Weighted cluster bounds for the pair-hopping model on the tetragonal lattice of chains at n = 1

Spin-½ electrons move on an infinite three-dimensional lattice. The bond vectors, in the lattice basis, are of two types:
  α (chains): (1,0,0), with t = 1, W = 1
  β (between chains): (0,1,0), (0,0,1), with t = 0.8, W = 0.64
Each site has six bonds.

  H = Σ_bonds [−t T_ij − W P_ij],

with T_ij = Σ_σ (c†_iσ c_jσ + h.c.) and P_ij = c†_i↑ c†_i↓ c_j↓ c_j↑ + h.c. There is n = 1 electron per site, and e is the ground-state energy per site. How well do clusters of 2 to 8 sites bound e from below?

Bounds are rounded outwards (lower ones down, upper ones up), and levels are rounded down unless marked “about”. Unless stated otherwise, gaps and percentages come from the printed numbers.

Single bonds. First write H as a sum of two-site operators h.
  α, 1 per cell: h = −T_12 − P_12. Its covalent and even ionic singlets form [[0, −2], [−2, −1]]. With N = 0 to 4 electrons the lowest levels are 0, −1, −0.5 − 0.5√17 ≥ −2.5616, −1 and 0.
  β, 2 per cell: h = −0.8 T_12 − 0.64 P_12. Its covalent and even ionic singlets form [[0, −1.6], [−1.6, −0.64]]. The levels are 0, −0.8, −0.32 − 0.32√26 ≥ −1.9517, −0.8 and 0.
The minima add, so e ≥ −2.5616 + 2 × (−1.9517) = −6.4650.

Upper bounds come from trial states. Uncorrelated sites, filled at random, have energy 0. A BCS state (on-site pair amplitudes up to 0.33) gives e ≤ −2.0352. Separate rods holding 2/3 of the bonds, in matrix-product states of bond dimension 50, give e ≤ −1.5770. A gap is the distance from a lower bound to −2.0352, relative to the energy 2.0352 gained over the uncorrelated sites.

Anderson's clusters. Averaging a ground state over the lattice's symmetries keeps its energy and gives equivalent terms equal means. So if a cluster operator h has the same total coefficient, for each type of term, as one cell of H, then e = ⟨h⟩, which is at least the lowest level λ of h over all sectors of particle number and Sᶻ. Particle–hole symmetry makes a chemical potential unnecessary. A cluster's means refer to the lowest state of h, or to a mixture if there are several. The table gives the lower bound on e when each total is shared equally, and when the shares are optimized. Sites are named by position, so 100 is the site at (1,0,0).
row | sites | shape | bonds | largest sector | equal weights | optimized | gap | seconds
(a) | 000 001 100 | path | 1α 1β | 9 | −4.5015 | −4.5015 | 121% | <0.1
(b) | 000 001 100 101 | 4-ring | 2α 2β | 36 | −3.9832 | −3.9832 | 96% | <0.1
(c) | 010 100 110 210 | star | 2α 1β | 36 | −4.2228 | −4.2228 | 107% | <0.1
(d) | 000 001 100 101 200 | 4-ring, one dangling site | 3α 2β | 100 | −4.0724 | −3.9590 | 95% | 0.1
(e) | 011 101 110 111 211 | star | 2α 2β | 100 | −3.1841 | −3.1841 | 56% | <0.1
(f) | 000 001 100 101 200 201 | two 4-rings | 4α 3β | 400 | −3.9567 | −3.9404 | 94% | 0.2
(g) | 011 101 110 111 112 211 | star | 2α 3β | 400 | −2.8187 | −2.8187 | 38% | <0.1
(h) | 000 001 010 011 100 101 110 | three 4-rings | 3α 6β | 1225 | −3.1867 | −3.0602 | 50% | 0.6
(i) | 011 101 110 111 112 121 211 | star | 2α 4β | 1225 | −2.6116 | −2.6116 | 28% | 0.2
(j) | 000 001 010 011 100 101 110 111 | six 4-rings | 4α 8β | 4900 | −3.0206 | −3.0206 | 48% | 1
(k) | 011 012 101 110 111 112 121 211 | 4-ring, four dangling sites | 3α 5β | 4900 | −2.8944 | −2.5906 | 27% | 8
With equal weights (d), (f), (h), (j) and (k) each lose to some smaller cluster. At equal size, optimized (e) beats (d), (g) beats (f), (i) beats (h) and (k) beats (j) despite having fewer bonds.

Number the sites as listed, from 1. Row (d) has bonds α 13 24 35, β 12 34. Its optimized weights round to
  h = −0.49 T_13 − 0.47 T_24 − 0.04 T_35 − 0.39 T_12 − 1.21 T_34 − 0.51 P_13 − 0.14 P_24 − 0.35 P_35 − 0.21 P_12 − 1.07 P_34.
With 0, 1, 2, … electrons the lowest levels are about 0.00, −1.43, −3.39, −3.59, −3.959, −3.943, −3.959, −3.59, −3.39, −1.43, 0.00. The proved minimum gives e ≥ −3.9590.

Row (f) has bonds α 13 24 35 46, β 12 34 56. Its optimized weights round to
  h = −(T_13 + T_24 + T_35 + T_46)/4 − 0.28(T_12 + T_56)/2 − 1.32 T_34 − (P_13 + P_24 + P_35 + P_46)/4 − 0.13(P_12 + P_56)/2 − 1.15 P_34.
The levels are about 0.00, −1.42, −3.44, −3.58, −3.75, −3.82, −3.940, −3.82, −3.75, −3.58, −3.44, −1.42, 0.00. The proved minimum gives e ≥ −3.9405. A separate certificate, not shown, has less rounded coefficients, and its own minimum over all particle numbers gives −3.9404.

Row (h) has bonds α 15 26 37, β 12 13 24 34 56 57. In its certificate, h is the sum over rows of the coefficient times the average of the operators.
operators | equal share | mean at equal shares (uncertified) | optimized coefficient, rounded
T_ij on α bonds, total −1:
  T_15 | 1/3 | 1.13 | −0.52
  T_26, T_37 | 2/3 | 1.30 | −0.48
T_ij on β bonds, total −1.6:
  T_12, T_13 | 1/3 | 0.46 | −0.79
  T_24, T_34 | 1/3 | 1.11 | −0.27
  T_56, T_57 | 1/3 | 0.81 | −0.54
P_ij on α bonds, total −1:
  P_15 | 1/3 | 0.38 | −0.62
  P_26, P_37 | 2/3 | 0.38 | −0.38
P_ij on β bonds, total −1.28:
  P_12, P_13 | 1/3 | 0.18 | −0.83
  P_24, P_34 | 1/3 | 0.29 | −0.19
  P_56, P_57 | 1/3 | 0.23 | −0.26
The levels are about 0.00, −0.89, −2.08, −2.31, −2.70, −2.80, −3.060, −2.99, −3.060, −2.80, −2.70, −2.31, −2.08, −0.89, 0.00. The proved minimum gives e ≥ −3.0602. Equal weights let ⟨T_24⟩ exceed ⟨T_12⟩ by 0.65, and the optimum brings both to about 0.83.

Reweighting (h) gains 0.1265, or 11% of its gap at equal weights. By the unrounded bounds of separate runs, reweighting only T_ij gives 81% of that gain and only P_ij gives 18%.

The gap 1.0250 of (h) splits among the terms of H by the difference of their uncertified means:
term | coefficient per site | mean in the bound | in the best trial state | part of the gap
T_ij on α bonds | −1 | 1.0337 | 0.6777 | 0.356
T_ij on β bonds | −1.6 | 0.8324 | 0.4793 | 0.565
P_ij on α bonds | −1 | 0.3515 | 0.2752 | 0.076
P_ij on β bonds | −1.28 | 0.2681 | 0.2465 | 0.028

Result: −2.5906 ≤ e ≤ −2.0352, a gap of 27%. The lower bound comes from row (k), by a separate certificate that is not shown.